A dilute two-dimensional Bose gas with three repulsive steps

Spinless bosons fill the plane, with ħ = mass = 1 and a pair potential v(r) that is 16 up to r = 0.1, 4 up to r = 0.5, 2.25 up to r = 1 and 0 beyond. We bound the ground-state energy per particle, e, in the thermodynamic limit, at the densities n = 0.0005, n = 5×10⁻⁸, n = 2×10⁻¹⁶ and n = 2×10⁻⁴³.

Bounds on e are rounded outwards (lower ones down, upper ones up), and the gaps between them come from the printed numbers. Each k² is rounded down.

Solve ∇²f = vf outwards, with I₀(κr) and K₀(κr), κ = √v: κ = 4 gives f′/f = 0.7844 at r = 0.1, κ = 2 gives f′/f = 0.9615 at r = 0.5 and κ = 1.5 gives f′/f = 0.9886 at r = 1. Matching ln(r/a) gives the scattering length a = exp(−1/0.9886) = 0.3637. Energies marked * are in units of the dilute limit, 2πn/|ln na²|.

Dyson's lemma. If −∇²f + vf = k²f has f > 0 and f′ ≥ 0 up to R, then integrating along rays in the other particles' Voronoi cells gives H ≥ k²X/2, where X counts the particles with a neighbour within R. The others form a packing, so their share is at most 2/(√3 nR²) (Thue), and e ≥ k²(1 − share)/2.

From above, take such an f with f′(b) just above 0, scaled to 1 from b on. Its product over pairs has e = (n/2)∫g(v − ½∇²ln f) (Jackson–Feenberg). The bracket is nonnegative, and as f ≤ 1 the pair distribution obeys g ≤ f²/(1 − h)², with h = n∫(1 − f²). So e ≤ e₂/(1 − h)², where e₂ = (n/2)∫(f′² + vf²).

Quantity | n = 0.0005 | n = 5×10⁻⁸ | n = 2×10⁻¹⁶ | n = 2×10⁻⁴³
na² | 0.0000661 | 6.61×10⁻⁹ | 2.65×10⁻¹⁷ | 2.65×10⁻⁴⁴
R | 64 | 6700 | 1.1×10⁸ | 3.4×10²¹
k² | 0.000109 | 4.9×10⁻⁹ | 8.79×10⁻¹⁸ | 3.47×10⁻⁴⁵
packed share | 0.5638 | 0.514 | 0.477 | 0.4994
e* ≥ | 0.0728 | 0.0713 | 0.0698 | 0.0693
b | 20 | 2000 | 3×10⁷ | 8×10²⁰
h | 0.08174 | 0.0374 | 0.0157 | 0.00412
e₂* | 1.26732 | 1.1237 | 1.0611 | 1.02606
e* ≤ | 1.5030 | 1.2128 | 1.0953 | 1.0346

Cells (Lieb–Yngvason). In Neumann cells of side ℓ, keep a share η of the kinetic energy, with gap Δ = ηπ²/(2ℓ²), and turn the rest into UX, with U = (1 − η)k²/2. In the constant state |0⟩ of p particles, let q be the chance that a pair is within R, and q₀ ≤ 1 its value without walls. Then ⟨X⟩ ≥ x = p(q/q₀)(1 − (1 − q₀)^(p−1)), and counting pairs gives ⟨X²⟩/⟨X⟩ ≤ w = min(p, p(p − 1)q[2 + (p − 2)(4q₀ + (p − 3)q)]/x). Since X ≥ X|0⟩⟨0|X/⟨X⟩, the cell's energy Eₚ is at least the smaller root of E² − (Δ + Uw)E + ΔUx, and E₁ = 0. If Eₚ ≥ μp − c up to a p at which Eₚ ≥ μp, superadditivity extends that to all p, and e ≥ μ − c/(nℓ²). The tables show a few p, and their x, w and Eₚ* use unrounded inputs.

n = 0.0005: ℓ = 62, R = 21, k² = 0.00135 and η = 0.65 give Δ* = 2.56, U* = 0.724 and q = 0.2634. Take μ* = 0.2221.
p | 2 | 3 | 5
x | 0.5268 | 1.295 | 3.042
w | 2.000 | 3.000 | 5.000
Eₚ* | 0.2603 | 0.5775 | 1.112
Eₚ* − μ*p | −0.1839 | −0.0888 | 0.0015
The worst of all p ≤ 5 is p = 1, so e* ≥ 0.2221 − 0.2221/1.922, which certifies 0.106.

n = 5×10⁻⁸: ℓ = 6300, R = 1900, k² = 7.07×10⁻⁸ and η = 0.55 give Δ* = 4.10, U* = 0.954 and q = 0.2167. Take μ* = 0.3010.
p | 2 | 4 | 6
x | 0.4335 | 1.928 | 3.705
w | 2.000 | 4.000 | 6.000
Eₚ* | 0.2968 | 1.108 | 1.807
Eₚ* − μ*p | −0.3052 | −0.096 | 0.001
The worst of all p ≤ 6 is p = 2, so e* ≥ 0.3010 − 0.3052/1.9845, which certifies 0.147.

n = 2×10⁻¹⁶: ℓ = 10⁸, R = 3.2×10⁷, k² = 1.11×10⁻¹⁶ and η = 0.37 give Δ* = 5.55, U* = 1.06 and q = 0.2396. Take μ* = 0.3918.
p | 2 | 4 | 6
x | 0.4791 | 2.049 | 3.826
w | 2.000 | 4.000 | 6.000
Eₚ* | 0.3875 | 1.446 | 2.357
Eₚ* − μ*p | −0.3961 | −0.1212 | 0.0062
The worst of all p ≤ 6 is p = 2, so e* ≥ 0.3918 − 0.3961/2, which certifies 0.193.

n = 2×10⁻⁴³: ℓ = 3.7×10²¹, R = 9.1×10²⁰, k² = 4.97×10⁻⁴⁴ and η = 0.36 give Δ* = 10.4, U* = 1.27 and q = 0.1522. Take μ* = 0.4951.
p | 2 | 6 | 9
x | 0.3044 | 3.130 | 5.873
w | 2.000 | 6.000 | 9.000
Eₚ* | 0.3183 | 2.694 | 4.458
Eₚ* − μ*p | −0.6719 | −0.2766 | 0.0021
The worst of all p ≤ 9 is p = 2, so e* ≥ 0.4951 − 0.6719/2.738, which certifies 0.249.

Result | n = 0.0005 | n = 5×10⁻⁸ | n = 2×10⁻¹⁶ | n = 2×10⁻⁴³
e* ≥, cells reoptimized for Temple's Ux(Δ − Uw)/(Δ − Ux) | 0.0812 | 0.112 | 0.160 | 0.230
best gap/upper bound | 93% | 88% | 82% | 76%